# A lower bound on the energy of every unrestricted Hartree–Fock determinant with a given spin projection: one C–C π bond and two lone pairs of thioketene with its C1–H5 bond stretched to 2.25 Å

Thioketene (C₂H₂S, SMILES C=C=S, with its heavy atoms numbered from the left), with its C1–H5 bond stretched from 1.08 to 2.25 Å. Bond lengths in Å: C1–C2 1.29. We keep 6 electrons in 4 localized RHF/6-31G* orbitals, and freeze the other 24. Filled in the mean field: 1 = s(S), 2 = π(C1–C2), 3 = p(S). Empty: 4 = π*(C1–C2).

H = Σ h_pq E_pq + ½ Σ (pq|rs) (E_pq E_rs − δ_qr E_ps), where E_pq = a†_p↑ a_q↑ + a†_p↓ a_q↓. It is defined by these rounded integrals, in units of 5 millihartree, with h_pq = h_qp and (pq|rs) = (qp|rs) = (rs|pq). Any others are zero.
h11 = −501, h22 = −358, h33 = −425, h44 = −308, h23 = −25, h24 = 38, h34 = −16
(11|11) = 113, (11|22) = 40, (11|33) = 89, (11|44) = 48, (22|22) = 95, (22|33) = 48, (22|44) = 92, (33|33) = 89, (33|44) = 56, (44|44) = 95
(13|13) = 16, (14|14) = 3, (23|23) = 3, (24|24) = 26, (34|34) = 8
(11|23) = 2, (11|24) = −9, (11|34) = 15, (22|24) = 1, (22|34) = −13, (33|23) = 4, (33|24) = −11, (33|34) = 11, (44|23) = 1, (44|24) = −4, (44|34) = −12
(12|13) = −1, (13|14) = 6, (23|24) = −7, (24|34) = −1

Proved bounds are rounded outwards, and the gaps between them come from the printed numbers. Means, estimates and other approximate numbers below are rounded one at a time, so a list of them can miss its exact total in the last digit, and one that shows as zero may just be small.

Let E be the lowest energy of any single determinant with three up and three down electrons, whose orbitals are real combinations of these and may differ between the spins. A self-consistent field calculation finds only a stationary point. The aim is to prove how far below it the global minimum can be.

## The energy as a quadratic polynomial

A determinant is described by a density matrix γ for each spin, which is symmetric, has γ² = γ, and has the number of electrons as its trace. The mean-field determinant |2220⟩ has the energy −1601. If δ↑ and δ↓ are the changes in γ from it, and δ is their sum, the energy changes by exactly
Σ_σ tr F_σ δ_σ + ½ Σ (pq|rs) δ_pq δ_rs − ½ Σ_σ Σ (pr|qs) δ_σpq δ_σrs.
Its Fock matrix F_σpq = h_pq + Σ (pq|rs)(γ↑ + γ↓)_rs − Σ (pr|qs) γ_σrs is
for both spins: F11 = −146, F22 = −90, F33 = −81, F44 = 47, F23 = −16, F24 = −1
The exchange term makes this polynomial non-convex. But we may add Σ_σ tr Λ_σ (γ_σ² − γ_σ) for any symmetric matrices Λ, as that is zero for every determinant. It adds tr Λ δ² to the quadratic part. If that makes it positive definite, completing the square gives a lower bound. We settle for the first such bound that comes within 2 millihartree of our upper bound, if one does.

## The natural multipliers

To cancel the linear terms among the filled orbitals and among the empty ones, take Λ = γ (μ − F) γ + (1 − γ)(F − μ)(1 − γ), where μ is free because the trace of δ_σ is zero. That leaves only the elements of F between filled and empty orbitals, which vanish at a stationary point. Choose μ to make the quadratic part as positive as possible:
for both spins, μ = 17: Λ11 = 163, Λ22 = 107, Λ33 = 98, Λ44 = 30, Λ23 = 16

Two kinds of change are most likely to make the quadratic part negative, because they move the two spins oppositely and so cost no Coulomb energy. Let Δ = F_aa − F_ii, averaged over the spins that move. Rotating a filled orbital i towards an empty one a, with δ↑_ia = −δ↓_ia = x, gives 2x² (Δ − (ii|aa) − (ia|ia)). Moving occupation, with δ↑_aa = −δ↑_ii = −δ↓_aa = δ↓_ii = x, gives 2x² (Δ − ½ (ii|ii) − ½ (aa|aa) + (ia|ia)).

| i → a | Δ | bracket for rotating | bracket for moving occupation |
| --- | --- | --- | --- |
| 1 → 4 | 193 | 142 | 92 |
| 2 → 4 | 137 | 19 | 68 |
| 3 → 4 | 128 | 64 | 44 |

An exact Cholesky factorization shows that the quadratic part is positive definite on traceless δ↑ and δ↓. Its lowest eigenvalue, for tr δ↑² + tr δ↓² = 1, is about 5.7. Completing the square on the linear terms that remain puts the polynomial's minimum at most 0.02 below −1601, so E ≥ −1601.02.

Going downhill numerically from 40 random starts gets only about 0.016 below the mean field, so we keep the mean-field determinant.

## What correlation adds

Let E′ be the lowest energy of any state of 6 electrons.

H is small enough to diagonalize numerically, so we use the ground state and its energy to choose a short trial state, allowing up to six configurations and 20 determinants in all. For an upper bound, mix these configurations, where |2220⟩ means a†_1↑ a†_1↓ a†_2↑ a†_2↓ a†_3↑ a†_3↓ acting on the vacuum, and so on:
φ1 = |2220⟩
φ2 = |2022⟩
The determinant |2220⟩ has the energy −2·501 − 2·358 − 2·425 + 113 + 95 + 89 + 4·40 + 4·89 + 4·48 − 2·16 − 2·3 = −1601. By the Slater–Condon rules, the lower triangle of ⟨φi|H + 1601|φj⟩ is
φ1: 0
φ2: 26, 148
Take ψ′ = 20 φ1 − 3 φ2. Then ⟨ψ′|H + 1601|ψ′⟩ = −1788 and ⟨ψ′|ψ′⟩ = 409, so E′ ≤ −1601 − 1788/409 ≤ −1605.37.

So no such determinant comes within 4.35 of the true energy.

## Result

So −1601.02 ≤ E ≤ −1601.00 is proved for this Hamiltonian. No such determinant is more than 0.02 below the mean-field one.

# The same method for 6 electrons in 5 orbitals of diaminocarbene with the three bonds at N3 each 8° out of plane

Diaminocarbene (CH₄N₂, SMILES N[C]N, with its heavy atoms numbered from the left), with the three bonds at N3 each 8° out of plane. Bond lengths in Å: N1–C 1.33; N3–H6 1.02. We keep 6 electrons in 5 localized RHF/6-31G* orbitals, and freeze the other 18. Filled in the mean field: 1 = σ(N3–H6), 2 = p(N3), 3 = π(N1–C). Empty: 4 = π*(N1–C), 5 = σ*(N3–H6).

H = Σ h_pq E_pq + ½ Σ (pq|rs) (E_pq E_rs − δ_qr E_ps), where E_pq = a†_p↑ a_q↑ + a†_p↓ a_q↓. It is defined by these rounded integrals, in units of 10 millihartree, with h_pq = h_qp and (pq|rs) = (qp|rs) = (rs|pq). Any others are zero.
h11 = −303, h22 = −257, h33 = −200, h44 = −176, h55 = −198, h12 = 7, h14 = −2, h15 = −31, h23 = −3, h24 = −20, h25 = 3, h34 = 3, h45 = 1
(11|11) = 76, (11|22) = 52, (11|33) = 23, (11|44) = 32, (11|55) = 68, (22|22) = 61, (22|33) = 25, (22|44) = 39, (22|55) = 49, (33|33) = 59, (33|44) = 40, (33|55) = 22, (44|44) = 54, (44|55) = 31, (55|55) = 66
(12|12) = 4, (14|14) = 1, (15|15) = 17, (23|23) = 1, (24|24) = 7, (25|25) = 2, (34|34) = 7, (45|45) = 1
(11|12) = −1, (11|13) = −1, (11|14) = 2, (11|15) = 5, (11|23) = −1, (11|24) = 10, (11|25) = −1, (11|34) = −3, (22|12) = −2, (22|15) = 13, (22|23) = −1, (22|24) = 10, (22|25) = −1, (22|34) = −4, (33|15) = 1, (33|23) = −1, (33|24) = −4, (33|34) = 9, (44|12) = 1, (44|14) = −1, (44|15) = 6, (44|23) = 2, (44|24) = −5, (44|34) = −5, (55|12) = −1, (55|14) = 1, (55|15) = 2, (55|23) = −1, (55|24) = 9, (55|25) = −1, (55|34) = −2
(12|14) = 2, (12|15) = −1, (12|24) = −1, (12|25) = 2, (12|45) = 1, (14|25) = 1, (14|45) = 1, (15|24) = 4, (15|34) = −1, (15|45) = 1, (23|24) = −1, (23|34) = −1, (24|25) = −1, (24|34) = 1, (25|45) = 1

Let E be the lowest energy of any single determinant with three up and three down electrons, whose orbitals are real combinations of these and may differ between the spins.

## The energy as a quadratic polynomial

The mean-field determinant |22200⟩ has the energy −934.
Its Fock matrix F_σpq = h_pq + Σ (pq|rs)(γ↑ + γ↓)_rs − Σ (pr|qs) γ_σrs is
for both spins: F11 = −81, F22 = −47, F33 = −46, F44 = 31, F55 = 61, F12 = 4, F13 = −1, F14 = 1, F23 = −7, F24 = 1, F25 = 1, F34 = −1, F45 = 2

## The natural multipliers

Choose μ to make the quadratic part as positive as possible:
for both spins, μ = −3: Λ11 = 78, Λ22 = 44, Λ33 = 43, Λ44 = 34, Λ55 = 64, Λ12 = −4, Λ13 = 1, Λ23 = 7, Λ45 = 2

| i → a | Δ | bracket for rotating | bracket for moving occupation |
| --- | --- | --- | --- |
| 1 → 4 | 112 | 79 | 48 |
| 1 → 5 | 142 | 57 | 88 |
| 2 → 4 | 78 | 32 | 27.5 |
| 2 → 5 | 108 | 57 | 46.5 |
| 3 → 4 | 77 | 30 | 27.5 |
| 3 → 5 | 107 | 85 | 44.5 |

An exact Cholesky factorization shows that the quadratic part is positive definite on traceless δ↑ and δ↓. Its lowest eigenvalue, for tr δ↑² + tr δ↓² = 1, is about 5.7. Completing the square on the linear terms that remain puts the polynomial's minimum at most 0.17 below −934, so E ≥ −934.17.

## A lower determinant

Going downhill numerically from 40 random starts, and keeping the lowest result, leads to these orbitals, as unnormalized combinations of orbitals 1 to 5:
for both spins: (1, 0, 0, −0.01, 0), (0, 1, 0, −0.02, −0.02) and (0, 0, 1, 0.02, 0)
Its occupations are about (2.00, 2.00, 2.00, 0.00, 0.00), and its mean of S² is about 0.00. Evaluating its energy exactly gives E ≤ −934.13, which is about 0.13 below the mean field.

## What correlation adds

Let E′ be the lowest energy of any state of 6 electrons.

H is small enough to diagonalize numerically, so we use the ground state and its energy to choose a short trial state, allowing up to six configurations and 20 determinants in all. For an upper bound, mix these configurations, where |2↑2↓0⟩ means a†_1↑ a†_1↓ a†_2↑ a†_3↑ a†_3↓ a†_4↓ acting on the vacuum, and so on:
φ1 = |22200⟩
φ2 = |02202⟩
φ3 = |22020⟩
φ4 = |20220⟩
φ5 = |↑↑2↓↓⟩ − 2|↑↓2↑↓⟩ + |↑↓2↓↑⟩ + |↓↑2↑↓⟩ − 2|↓↑2↓↑⟩ + |↓↓2↑↑⟩
φ6 = |2↑2↓0⟩ − |2↓2↑0⟩
The determinant |22200⟩ has the energy −2·303 − 2·257 − 2·200 + 76 + 61 + 59 + 4·52 + 4·23 + 4·25 − 2·4 − 2·1 = −934. By the Slater–Condon rules, the lower triangle of ⟨φi|H + 934|φj⟩ is
φ1: 0
φ2: 17, 188
φ3: 7, 0, 121
φ4: 7, 0, 1, 129
φ5: 24, 18, 0, 18, 1842
φ6: 2, 0, 2, −28, −42, 106
Take ψ′ = 100 φ1 − 9 φ2 − 6 φ3 − 6 φ4 − φ5 − 4 φ6. Then ⟨ψ′|H + 934|ψ′⟩ = −27006 and ⟨ψ′|ψ′⟩ = 10197, so E′ ≤ −934 − 27006/10197 ≤ −936.64.

So no such determinant comes within 2.47 of the true energy.

## Result

So −934.17 ≤ E ≤ −934.13 is proved for this Hamiltonian. No such determinant is more than 0.04 below the one that was found.

# The same method for 6 electrons in 5 orbitals of diaminocarbene with the three bonds at N3 each 24° out of plane

Diaminocarbene (CH₄N₂, SMILES N[C]N, with its heavy atoms numbered from the left), with the three bonds at N3 each 24° out of plane. Bond lengths in Å: N1–C 1.33; N3–H6 1.02. We keep 6 electrons in 5 localized RHF/6-31G* orbitals, and freeze the other 18. Filled in the mean field: 1 = σ(N3–H6), 2 = sp(N3), 3 = π(N1–C). Empty: 4 = π*(N1–C), 5 = σ*(N3–H6).

H = Σ h_pq E_pq + ½ Σ (pq|rs) (E_pq E_rs − δ_qr E_ps), where E_pq = a†_p↑ a_q↑ + a†_p↓ a_q↓. It is defined by these rounded integrals, in units of 10 millihartree, with h_pq = h_qp and (pq|rs) = (qp|rs) = (rs|pq). Any others are zero.
h11 = −300, h22 = −266, h33 = −200, h44 = −175, h55 = −200, h12 = −13, h14 = −5, h15 = −30, h23 = 3, h24 = 16, h25 = −6, h34 = 3, h35 = 1, h45 = 2
(11|11) = 75, (11|22) = 51, (11|33) = 24, (11|44) = 32, (11|55) = 67, (22|22) = 68, (22|33) = 24, (22|44) = 36, (22|55) = 49, (33|33) = 59, (33|44) = 41, (33|55) = 23, (44|44) = 55, (44|55) = 31, (55|55) = 66
(12|12) = 3, (14|14) = 1, (15|15) = 17, (24|24) = 5, (25|25) = 3, (34|34) = 8, (45|45) = 1
(11|12) = 3, (11|13) = −1, (11|14) = 4, (11|15) = 4, (11|24) = −6, (11|25) = 3, (11|34) = −3, (22|12) = 3, (22|14) = 1, (22|15) = 14, (22|23) = 1, (22|24) = −11, (22|25) = 1, (22|34) = −4, (22|45) = 1, (33|12) = −1, (33|14) = −1, (33|15) = 1, (33|23) = 1, (33|24) = 4, (33|34) = 9, (44|12) = −1, (44|13) = 1, (44|14) = −2, (44|15) = 5, (44|23) = −2, (44|24) = 5, (44|25) = −1, (44|34) = −5, (55|12) = 2, (55|13) = −1, (55|14) = 3, (55|15) = 1, (55|24) = −6, (55|25) = 3, (55|34) = −2
(12|14) = −1, (12|15) = 1, (12|24) = −1, (12|25) = 3, (12|45) = −1, (14|24) = −1, (15|24) = −3, (15|34) = −1, (15|45) = 2, (23|24) = −1, (23|34) = 1, (24|25) = −1, (24|34) = −1, (25|45) = −1

Let E be the lowest energy of any single determinant with three up and three down electrons, whose orbitals are real combinations of these and may differ between the spins.

## The energy as a quadratic polynomial

The mean-field determinant |22200⟩ has the energy −940.
Its Fock matrix F_σpq = h_pq + Σ (pq|rs)(γ↑ + γ↓)_rs − Σ (pr|qs) γ_σrs is
for both spins: F11 = −78, F22 = −51, F33 = −45, F44 = 29, F55 = 58, F12 = −9, F13 = −1, F15 = 1, F23 = 5, F24 = 1, F34 = −1, F35 = 1, F45 = 5

## The natural multipliers

Choose μ to make the quadratic part as positive as possible:
for both spins, μ = −5: Λ11 = 73, Λ22 = 46, Λ33 = 40, Λ44 = 34, Λ55 = 63, Λ12 = 9, Λ13 = 1, Λ23 = −5, Λ45 = 5

| i → a | Δ | bracket for rotating | bracket for moving occupation |
| --- | --- | --- | --- |
| 1 → 4 | 107 | 74 | 43 |
| 1 → 5 | 136 | 52 | 82.5 |
| 2 → 4 | 80 | 39 | 23.5 |
| 2 → 5 | 109 | 57 | 45 |
| 3 → 4 | 74 | 25 | 25 |
| 3 → 5 | 103 | 80 | 40.5 |

An exact Cholesky factorization shows that the quadratic part is positive definite on traceless δ↑ and δ↓. Its lowest eigenvalue, for tr δ↑² + tr δ↓² = 1, is about 4.2. Completing the square on the linear terms that remain puts the polynomial's minimum at most 0.12 below −940, so E ≥ −940.12.

## A lower determinant

Going downhill numerically from 40 random starts, and keeping the lowest result, leads to these orbitals, as unnormalized combinations of orbitals 1 to 5:
for both spins: (1, 0, 0, 0, −0.01), (0, 1, 0, −0.02, 0) and (0, 0, 1, 0.02, −0.01)
Its occupations are about (2.00, 2.00, 2.00, 0.00, 0.00), and its mean of S² is about 0.00. Evaluating its energy exactly gives E ≤ −940.10, which is about 0.10 below the mean field.

## What correlation adds

Let E′ be the lowest energy of any state of 6 electrons.

H is small enough to diagonalize numerically, so we use the ground state and its energy to choose a short trial state, allowing up to six configurations and 20 determinants in all. For an upper bound, mix these configurations, where |↑↑2↓↓⟩ means a†_1↑ a†_2↑ a†_3↑ a†_3↓ a†_4↓ a†_5↓ acting on the vacuum, and so on:
φ1 = |22200⟩
φ2 = |02202⟩
φ3 = |22020⟩
φ4 = |↑↑2↓↓⟩ − |↑↓2↑↓⟩ − |↓↑2↓↑⟩ + |↓↓2↑↑⟩
φ5 = |20220⟩
The determinant |22200⟩ has the energy −2·300 − 2·266 − 2·200 + 75 + 68 + 59 + 4·51 + 4·24 + 4·24 − 2·3 = −940. By the Slater–Condon rules, the lower triangle of ⟨φi|H + 940|φj⟩ is
φ1: 0
φ2: 17, 179
φ3: 8, 0, 114
φ4: −12, −10, 0, 632
φ5: 5, 0, 0, −10, 149
Take ψ′ = 50 φ1 − 5 φ2 − 3 φ3 + φ4 − 2 φ5. Then ⟨ψ′|H + 940|ψ′⟩ = −6231 and ⟨ψ′|ψ′⟩ = 2542, so E′ ≤ −940 − 6231/2542 ≤ −942.45.

So no such determinant comes within 2.33 of the true energy.

## Result

So −940.12 ≤ E ≤ −940.10 is proved for this Hamiltonian. No such determinant is more than 0.02 below the one that was found.

# The same method for 6 electrons in 5 orbitals of diaminocarbene with the three bonds at N3 each 40° out of plane

Diaminocarbene (CH₄N₂, SMILES N[C]N, with its heavy atoms numbered from the left), with the three bonds at N3 each 40° out of plane. Bond lengths in Å: N1–C 1.33; N3–H6 1.02. We keep 6 electrons in 5 localized RHF/6-31G* orbitals, and freeze the other 18. Filled in the mean field: 1 = σ(N3–H6), 2 = sp(N3), 3 = π(N1–C). Empty: 4 = π*(N1–C), 5 = σ*(N3–H6). Only the repulsion integrals that round to at least 20 millihartree in size are kept, and the mean field of the others is included in h.

H = Σ h_pq E_pq + ½ Σ (pq|rs) (E_pq E_rs − δ_qr E_ps), where E_pq = a†_p↑ a_q↑ + a†_p↓ a_q↓. It is defined by these rounded integrals, in units of 10 millihartree, with h_pq = h_qp and (pq|rs) = (qp|rs) = (rs|pq). Any others are zero.
h11 = −299, h22 = −275, h33 = −203, h44 = −179, h55 = −206, h12 = −16, h13 = −3, h14 = −5, h15 = −27, h23 = 4, h24 = 10, h25 = −8, h34 = 5, h35 = 4, h45 = −1
(11|11) = 72, (11|22) = 51, (11|33) = 26, (11|44) = 34, (11|55) = 66, (22|22) = 72, (22|33) = 23, (22|44) = 34, (22|55) = 50, (33|33) = 58, (33|44) = 41, (33|55) = 25, (44|44) = 55, (44|55) = 33, (55|55) = 65
(12|12) = 4, (15|15) = 17, (24|24) = 4, (25|25) = 4, (34|34) = 8
(11|12) = 4, (11|14) = 5, (11|15) = 2, (11|24) = −3, (11|25) = 5, (11|34) = −3, (11|35) = −2, (22|12) = 2, (22|14) = 2, (22|15) = 14, (22|24) = −10, (22|34) = −4, (22|35) = −2, (22|45) = 2, (33|14) = −2, (33|24) = 3, (33|34) = 9, (33|35) = 2, (44|12) = −2, (44|14) = −3, (44|15) = 3, (44|24) = 4, (44|34) = −5, (55|12) = 2, (55|14) = 4, (55|24) = −4, (55|25) = 4, (55|34) = −3, (55|35) = −2
(12|15) = 2, (12|25) = 3, (15|24) = −3, (15|45) = 2

Let E be the lowest energy of any single determinant with three up and three down electrons, whose orbitals are real combinations of these and may differ between the spins.

## The energy as a quadratic polynomial

The mean-field determinant |22200⟩ has the energy −960.
Its Fock matrix F_σpq = h_pq + Σ (pq|rs)(γ↑ + γ↓)_rs − Σ (pr|qs) γ_σrs is
for both spins: F11 = −77, F22 = −59, F33 = −47, F44 = 27, F55 = 55, F12 = −10, F13 = −3, F23 = 4, F35 = −2, F45 = 3

## The natural multipliers

Choose μ to make the quadratic part as positive as possible:
for both spins, μ = −6: Λ11 = 71, Λ22 = 53, Λ33 = 41, Λ44 = 33, Λ55 = 61, Λ12 = 10, Λ13 = 3, Λ23 = −4, Λ45 = 3

| i → a | Δ | bracket for rotating | bracket for moving occupation |
| --- | --- | --- | --- |
| 1 → 4 | 104 | 70 | 40.5 |
| 1 → 5 | 132 | 49 | 80.5 |
| 2 → 4 | 86 | 48 | 26.5 |
| 2 → 5 | 114 | 60 | 49.5 |
| 3 → 4 | 74 | 25 | 25.5 |
| 3 → 5 | 102 | 77 | 40.5 |

An exact Cholesky factorization shows that the quadratic part is positive definite on traceless δ↑ and δ↓. Its lowest eigenvalue, for tr δ↑² + tr δ↓² = 1, is about 5.2. Completing the square on the linear terms that remain puts the polynomial's minimum at most 0.11 below −960, so E ≥ −960.11.

## A lower determinant

Going downhill numerically from 40 random starts, and keeping the lowest result, leads to these orbitals, as unnormalized combinations of orbitals 1 to 5:
for both spins: (1, 0, 0, 0, 0), (0, 1, 0, 0, 0) and (0, 0, 1, 0, 0.03)
Its occupations are about (2.00, 2.00, 2.00, 0.00, 0.00), and its mean of S² is about 0.00. Evaluating its energy exactly gives E ≤ −960.10, which is about 0.10 below the mean field.

## What correlation adds

Let E′ be the lowest energy of any state of 6 electrons.

H is small enough to diagonalize numerically, so we use the ground state and its energy to choose a short trial state, allowing up to six configurations and 20 determinants in all. For an upper bound, mix these configurations, where |22↑0↓⟩ means a†_1↑ a†_1↓ a†_2↑ a†_2↓ a†_3↑ a†_5↓ acting on the vacuum, and so on:
φ1 = |22200⟩
φ2 = |02202⟩
φ3 = |22020⟩
φ4 = |↑↑2↓↓⟩ − |↑↓2↑↓⟩ − |↓↑2↓↑⟩ + |↓↓2↑↑⟩
φ5 = |22↑0↓⟩ − |22↓0↑⟩
φ6 = |20220⟩
The determinant |22200⟩ has the energy −2·299 − 2·275 − 2·203 + 72 + 72 + 58 + 4·51 + 4·26 + 4·23 − 2·4 = −960. By the Slater–Condon rules, the lower triangle of ⟨φi|H + 960|φj⟩ is
φ1: 0
φ2: 17, 171
φ3: 8, 0, 113
φ4: −12, −12, 0, 640
φ5: −4, 0, 0, 0, 154
φ6: 4, 0, 0, −12, 0, 171
Take ψ′ = 50 φ1 − 5 φ2 − 3 φ3 + φ4 + φ5 − φ6. Then ⟨ψ′|H + 960|ψ′⟩ = −6499 and ⟨ψ′|ψ′⟩ = 2541, so E′ ≤ −960 − 6499/2541 ≤ −962.55.

So no such determinant comes within 2.44 of the true energy.

## Result

So −960.11 ≤ E ≤ −960.10 is proved for this Hamiltonian. No such determinant is more than 0.01 below the one that was found.